A two-dimensional donor with Rashba and Dresselhaus couplings, in a Zeeman field

In effective atomic units, H = ½p² + 1.75σ_xp_y − 1.25σ_yp_x − ½σ_z − 1/r, with Pauli matrices σ. The Rashba and Dresselhaus constants are 1.5 and 0.25, with x along [110]. Enclose E, the second level with J_z = L_z + σ_z/2 ≡ 1/2 mod 2, in the 2D continuum.

Bounds, including intermediate ones, are rounded outwards (lower ones down, upper ones up). Gaps and percentages come from the printed numbers.

Without the attraction, H₀ has the lowest band ½p² − √((1.75p_y)² + (1.25p_x)² + 0.5²). At its minimum the spin makes an angle with the field whose cosine is 8/49, and the energy is E₀ = −1.75²/2 − 0.5²/6.125 ≈ −1.57207.

Giving 0.135p² to the attraction puts its second level in this sector, n = 3/2, at −(2/9)/0.27. Then the band of H₀ − 0.135p² starts at −1.75²/1.46 − 0.73·0.5²/6.125 ≥ −2.1274. Together, E ≥ −2.9505.

To prove E ≥ ε, show that H − ε has at most one negative eigenvalue. For a share t of the kinetic energy, write H − ε = [t(p² + λ²)/2 − 1/r] + W. The bracket is diagonal in the Sturmians, which are Coulomb functions with the common exponent λ and ⟨1/r⟩ = 1. Its entries are tλn − 1, with n = radial nodes + |m| + ½, so only the first few are negative. If W ≥ 0, then W ≥ WP(PWP)⁻¹PW for any projector P (Aronszajn), and with P on a few Sturmians that leaves a finite matrix.

Now P takes all Sturmians with n ≤ N. The upper bound is Rayleigh–Ritz's in the same shells, with its own λ, and both are checked in interval arithmetic.
N | functions | λ | t | lower | upper | gap/binding | seconds, given λ
3/2 | 4 | 2.3 | 0.21 | −2.54 | −0.7 | 4.1 | 0.009
5/2 | 9 | 2 | 0.19 | −2.31 | −1.73 | 1.3 | 0.01
9/2 | 25 | 2 | 0.14 | −2.096 | −1.968 | 0.29 | 0.01
13/2 | 49 | 2 | 0.124 | −2.033 | −2.0085 | 0.055 | 0.02
19/2 | 100 | 2 | 0.12 | −2.01894 | −2.01721 | 0.0039 | 0.02
27/2 | 196 | 2 | 0.12 | −2.018133 | −2.018094 | 8.7e-5 | 0.04
39/2 | 400 | 2 | 0.12 | −2.01811538 | −2.01811526 | 2.7e-7 | 0.2
With E₀ = −2465/1568, the binding energy obeys 0.44604893 ≤ E₀ − E ≤ 0.44604906, and relative gaps use its lower end. The earlier lower bound falls short of the best upper one by 209% (shared kinetic energy).

Keeping only the lowest angular momenta, at N = 27/2 and the same λ, with t searched afresh:
max abs(m) | its weight in ψ at N = 39/2 (uncertified) | lower | upper
0 | 0.0338 | −3.1 | −0.7
1 | 0.3185 | −2.53 | −1.63
2 | 0.4175 | −2.27 | −1.89
3 | 0.0978 | −2.13 | −1.928
4 | 0.1012 | −2.058 | −2.002

The best Ritz function's moments (uncertified) are ⟨1/r⟩ ≈ 0.844, ⟨r⟩ ≈ 1.60, ⟨σ_xp_y⟩ ≈ −1.41, ⟨σ_yp_x⟩ ≈ 0.475 and ⟨σ_z⟩ ≈ 0.135.

Other levels, bounded the same way:
sector | level | lower | upper | level − E ≥ | ≤
J_z ≡ −1/2 mod 2 | 1 | −3.75105 | −3.75104 | −1.73294 | −1.73292
J_z ≡ 1/2 mod 2 | 1 | −4.16573 | −4.16572 | −2.14762 | −2.14760

Varying a factor on the coupling:
factor | E₀ | binding at least | at most
0.3 | −0.5 | 0.27601 | 0.27602
0.7 | −0.8336 | 0.39848 | 0.39849
1 | −2465/1568 | 0.44604 | 0.44605
1.4 | −3.022 | 0.45101 | 0.45104